The saturation field of a spin-(½, 1, ½) Heisenberg strip with three sites and three squares per cell

Each cell n ∈ ℤ has spins aₙ, bₙ and cₙ of lengths ½, 1 and ½ (ħ = 1), and

H = H₀ − h Sᶻ_total, with H₀ = Σₙ [aₙ·bₙ + aₙ·cₙ + cₙ·aₙ₊₁ + aₙ·bₙ₊₁ + bₙ·aₙ₊₁].

Bracket h_sat, the least h at which the polarized state is a ground state.

Upper bounds are rounded up.

The polarized state has ⟨H₀⟩ = 3 × 1/2 + 2 × 1/4 = 2 per cell. A magnon (one spin lowered by a step) of momentum k costs an eigenvalue of h + T, where the Hermitian matrix T has

T_aa = −4, T_bb = −1.5, T_cc = −1, T_ab = √2 (0.5 + cos k), T_ac = 0.5 (1 + e^(−ik)), T_bc = 0.

With u = cos k, det(h + T) = h³ − 6.5h² − 2u²h − 2.5uh + 10.5h + 2u² + 2.75u − 4.75. This is h(h² − 6.5h + 6) at k = 0 and (h − 1)(h² − 5.5h + 5.5) at k = π. Over all k, the largest root in h occurs at k = 0. Below it a magnon lowers the energy, so h_sat ≥ h₁ = (13 + √73)/4 ≈ 5.38600.

For each spin let ν = s − Sᶻ and β = S⁺/√(2s). Then, summing the quadratic form over sites, H = const + β†(h + T)β + V, with

V = Σₙ [ν(aₙ)ν(bₙ) + ν(aₙ)ν(cₙ) + ν(cₙ)ν(aₙ₊₁) + ν(aₙ)ν(bₙ₊₁) + ν(bₙ)ν(aₙ₊₁) + (h − 1.5) ν(bₙ)(ν(bₙ) − 1)/2].

Every part is nonnegative at h₁, so h_sat = h₁ exactly.

For comparison, H is the sum of the translates of

K = (1/2) (a₁·b₁ + a₂·b₂) + a₁·c₁ + c₁·a₂ + a₁·b₂ + b₁·a₂ − h[(1/2) (aᶻ₁ + aᶻ₂ + bᶻ₁ + bᶻ₂) + cᶻ₁],

whose polarized state lies below all its states with 1, 2, 3 and 4 magnons beyond h ≈ 5.386001, 4.748, 3.070 and 2.221 respectively (no larger number needs more than the highest of these), so h_sat ≤ 5.38601.

With coupling g on bₙ·aₙ₊₁, the cluster c₁…c₃ confirms each h₁ as h_sat to 0.00001:

g | h₁ | reached at
−1 | 3.1799 | k ≈ 0.451π
0.25 | (43 + √697)/16 ≈ 4.3375 | k = 0
0.5 | (23 + √209)/8 ≈ 4.6821 | k = 0
1.5 | (29 + √393)/8 ≈ 6.1030 | k = 0
2 | 4 + 2√2 ≈ 6.8284 | k = 0
3 | (19 + √201)/4 ≈ 8.2944 | k = 0